Ten impenetrable particles of unequal masses

Point particles of masses 2, 1, 1, 3, 6, 1, 6, 1, 2 and 6 keep that order in a hard box of length 1. H = −Σ(1/mᵢ)∂ᵢ², and ψ vanishes at every contact, so this is a billiard in a 10-simplex. Bound its ground energy E, in units of π².

Bounds are rounded outwards (lower ones down, upper ones up). Percentages come from the printed bounds.

Equal masses m are free fermions with E = 385/m, and adding mass lowers E, so 385/6 ≤ E ≤ 385.

Let s₀, …, s₁₀ be the gaps. Their product φ is positive, and its local energy Hφ/φ, whose minimum is a lower bound (Barta), is 1/(s₀s₁) + 2/(s₁s₂) + 2/(s₂s₃) + 2/(3s₃s₄) + 1/(3s₄s₅) + 2/(s₅s₆) + 1/(3s₆s₇) + 2/(s₇s₈) + 1/(s₈s₉) + 1/(3s₉s₁₀). Apply AM–GM with the weights (6, 6, 6, 4, 2, 8, 2, 7, 4, 4)/49. The resulting monomial is least at s = (6, 12, 12, 10, 6, 10, 10, 9, 11, 8, 4)/98, so π²E ≥ 8×49³/(4⁴·6²⁴·7⁷·8²⁰·9⁹·10³⁰·11¹¹·12³⁸·24⁴)^(1/49), or E ≥ 122.7.

Dropping the kinetic energy of every (k + 1)-th particle turns it into a wall that may stand anywhere. A block between walls costs e/length², and by Hölder the blocks together cost at least (Σ∛e)³. Unequal blocks are triangles and tetrahedra, certified by finite elements. Their e and all cube roots are rounded down.

k | frozen particles | blocks' masses and e | cost
1 | 1, 3, 5, 7, 9 | (1) 1; (3) 1/3; (1) 1; (1) 1; (6) 1/6 | (1 + 0.693 + 1 + 1 + 0.550)³ ≥ 76.38
1 | 2, 4, 6, 8, 10 | (2) 1/2; (1) 1; (6) 1/6; (6) 1/6; (2) 1/2 | (0.793 + 1 + 0.550 + 0.550 + 0.793)³ ≥ 50.08
2 | 1, 4, 7, 10 | (1, 1) 5; (6, 1) 2.475; (1, 2) 3.643 | (1.709 + 1.352 + 1.538)³ ≥ 97.27
2 | 2, 5, 8 | (2) 1/2; (1, 3) 3.111; (1, 6) 2.475; (2, 6) 1.555 | (0.793 + 1.459 + 1.352 + 1.158)³ ≥ 107.9
2 | 3, 6, 9 | (2, 1) 3.643; (3, 6) 1.214; (6, 1) 2.475; (6) 1/6 | (1.538 + 1.066 + 1.352 + 0.550)³ ≥ 91.48
3 | 1, 5, 9 | (1, 1, 3) 10.12; (1, 6, 1) 9.806; (6) 1/6 | (2.163 + 2.140 + 0.550)³ ≥ 114.2
3 | 2, 6, 10 | (2) 1/2; (1, 3, 6) 6.090; (6, 1, 2) 6.729 | (0.793 + 1.826 + 1.887)³ ≥ 91.48
3 | 3, 7 | (2, 1) 3.643; (3, 6, 1) 6.416; (1, 2, 6) 6.832 | (1.538 + 1.858 + 1.897)³ ≥ 148.2
3 | 4, 8 | (2, 1, 1) 11.25; (6, 1, 6) 4.941; (2, 6) 1.555 | (2.240 + 1.703 + 1.158)³ ≥ 132.7

Each particle moves in k of its k + 1 rows, so E ≥ 76.38 + 50.08 ≥ 126.4, E ≥ (97.27 + 107.9 + 91.48)/2 ≥ 148.3 and E ≥ (114.2 + 91.48 + 148.2 + 132.7)/3 ≥ 162.1. From above, try Πsᵃ, with a power a for each gap.

gap | adjacent Σ1/m | a | Σ(1/m)/(2a − 1) | mean s
s₀ | 1/2 | 5/4 | 1/3 | 3.5/44 = 0.080
s₁ | 1/2 + 1 = 3/2 | 7/4 | 3/5 | 4.5/44 = 0.102
s₂ | 1 + 1 = 2 | 2 | 2/3 | 5/44 = 0.114
s₃ | 1 + 1/3 = 4/3 | 7/4 | 8/15 | 4.5/44 = 0.102
s₄ | 1/3 + 1/6 = 1/2 | 5/4 | 1/3 | 3.5/44 = 0.080
s₅ | 1/6 + 1 = 7/6 | 3/2 | 7/12 | 4/44 = 0.091
s₆ | 1 + 1/6 = 7/6 | 3/2 | 7/12 | 4/44 = 0.091
s₇ | 1/6 + 1 = 7/6 | 3/2 | 7/12 | 4/44 = 0.091
s₈ | 1 + 1/2 = 3/2 | 7/4 | 3/5 | 4.5/44 = 0.102
s₉ | 1/2 + 1/6 = 2/3 | 5/4 | 4/9 | 3.5/44 = 0.080
s₁₀ | 1/6 | 1 | 1/6 | 3/44 = 0.068

With Σ(2a + 1) = 44 and the fourth column's sum, Dirichlet's integral gives π²E ≤ 43×42×(977/180)/4. A polynomial factor improves on it:

degree | terms | E ≤ | excess over 162.1 | time
0 | 1 | 248.4 | 53% | 6 ms
1 | 11 | 242.9 | 50% | 7 ms
2 | 66 | 224.8 | 39% | 10 ms
3 | 286 | 219.3 | 35% | 0.2 s

So 162.1 ≤ E ≤ 219.3, where the lower bound is that of k = 3. The last trial state has the mean gaps (0.074, 0.106, 0.117, 0.102, 0.074, 0.096, 0.096, 0.096, 0.105, 0.080, 0.054).